Is there a gap in a four-state chain with the moves 02 ↔ 10 ↔ 22 and 12 ↔ 13 ↔ 20?

Each site of an infinite chain has the states |0⟩, |1⟩, |2⟩, |3⟩, and H = Σhᵢ, where hᵢ acts on 2 consecutive sites as P₁ + P₂, with orthogonal projectors on
P₁: 3|02⟩ − 2|10⟩ + 2|22⟩
P₂: |12⟩ − 3|13⟩ + 2|20⟩
Bound Δ, the infimum of the positive spectrum over all finite defects and domain walls between zero-energy states.

All bounds are rounded outwards (lower ones down, upper ones up). The percentage width comes from the printed bounds, as does the percentage after “at least”, which is rounded down.

Up to period 3, the repeating patterns on which no term acts are 0, 1, 3, 03, 23, 003, 033 and 233.

Upper bounds. H maps a finite defect in such patterns only to other shapes and positions of it, and any positive level among these is at least Δ (z is the Bloch phase per step, tried at ±1). A search of hundreds of defects for low levels gave these examples:
- …333 1 333…, …333 12 333… and …333 20 333… form a closed class, which stays in place. On it 14H = [[9,−3,−6], [−3,1,2], [−6,2,4]]. Here there are 2 zero modes, and the next level is 1.
- …111 2 000… and …111 3 000… form a closed class, which travels in steps of 1. On it 14H = [[5+2z+2z⁻¹,−3−6z⁻¹], [−3−6z,9]]. At z = −1 there is 1 zero mode, and the next level is 5/7.
- …333 0002 111… belongs to a closed class of 33 shapes, which stays in place. Here there are 13 zero modes, and the next level is at most 0.2554.
- …000 2 111… reaches more than 1000 shapes. Keeping 3, 10, 40, 200, 1000 of them, always adding the narrowest neighbour (widths up to 2, 3, 5, 6, 7), and minimizing ⟨H²⟩/⟨H⟩, which ignores zero modes, gives Δ ≤ 0.648, 0.377, 0.225, 0.162, 0.131.

On 3 sites, h₁+h₂ splits the strings on which it acts into connected classes:
the 10 strings connected to 002: eigenvalues 0 (×5), 0.436, 0.607, 1, 1.39, …
012 013 020 100 212 213 220: [[17,−51,34,0,0,0,0], [−51,153,−102,0,0,0,0], [34,−102,194,−84,0,0,84], [0,0,−84,56,0,0,−56], [0,0,0,0,17,−51,34], [0,0,0,0,−51,153,−102], [0,0,84,−56,34,−102,124]]/238, characteristic polynomial x⁴(x − 1)(119x² − 238x + 93), eigenvalues 0 (×4), 0.533, 1, 1.47
021 101 221 (and 5 more with this spectrum): [[9,−6,6], [−6,4,−4], [6,−4,4]]/17, eigenvalues 0 (×2), 1
112 113 120 130 200: [[1,−3,2,0,0], [−3,9,−6,0,0], [2,−6,5,−3,2], [0,0,−3,9,−6], [0,0,2,−6,4]]/14, eigenvalues 0 (×3), 6/7, 8/7

Lower bounds. Let εₘ be the least nonzero level of m consecutive terms with open ends. Terms more than 1 apart commute, so their products are ≥ 0, and ‖h‖ ≤ 1. Squaring the block and adding its translates, as Knabe did, then gives Δ ≥ (mεₘ − 1)/(m − 1), which no length below makes positive. Gosset and Mozgunov's weights j(m + 1 − j) on the terms give (35/32)(ε₅ − 1/7) at m = 5. More flexibly, a semidefinite program makes Σᵢⱼhᵢhⱼ/(m − |i − j|) − γΣhᵢ/m + Y⊗1 − 1⊗Y ≥ 0 on the block, where Y acts on the excited states of m − 1 terms, within each class of strings that they connect. Over all translates Y cancels and only distant products are missing, so H² ≥ γH and Δ ≥ γ.
m | largest matrix | εₘ ≥ | in the class of | Gosset–Mozgunov | unknowns in Y | γ | seconds
2 | 10 | 0.4357 | 002 | none | 2 | fails (≈ −0.12) | 0.02
3 | 33 | 0.2553 | 0002 | none | 30 | 0.0190 | 0.1
4 | 109 | 0.1813 | 00002 | none | 428 | 0.0497 | 0.7
5 | 360 | 0.1443 | 000002 | 0.00157 | 5959 | 0.0584 | 63

What mattered at m = 4. Each version of that inequality is limited by a worst block state (uncertified), whose products at distance 0, 1, … add up to about the best γ, in units of its energy. With Y = 0 it has 15, 37, 35, 13% of its energy on successive terms, whereas Y forces equal shares.
version | % of its energy in the leading parts of h | products by distance | γ
Y = 0 | P₁: 94, P₂: 6 | 1.000, −1.104, 0.023, 0.002 | none
no products beyond distance 1 | P₁: 98, P₂: 2 | 1.000, −1.043 | none
full | P₁: 95, P₂: 5 | 1.0000, −0.9868, 0.0305, 0.0061 | 0.0497

So 0.0584 ≤ Δ ≤ 0.131, a width of 55% of the upper bound. The level ε₅ exceeds Δ by at least 10%.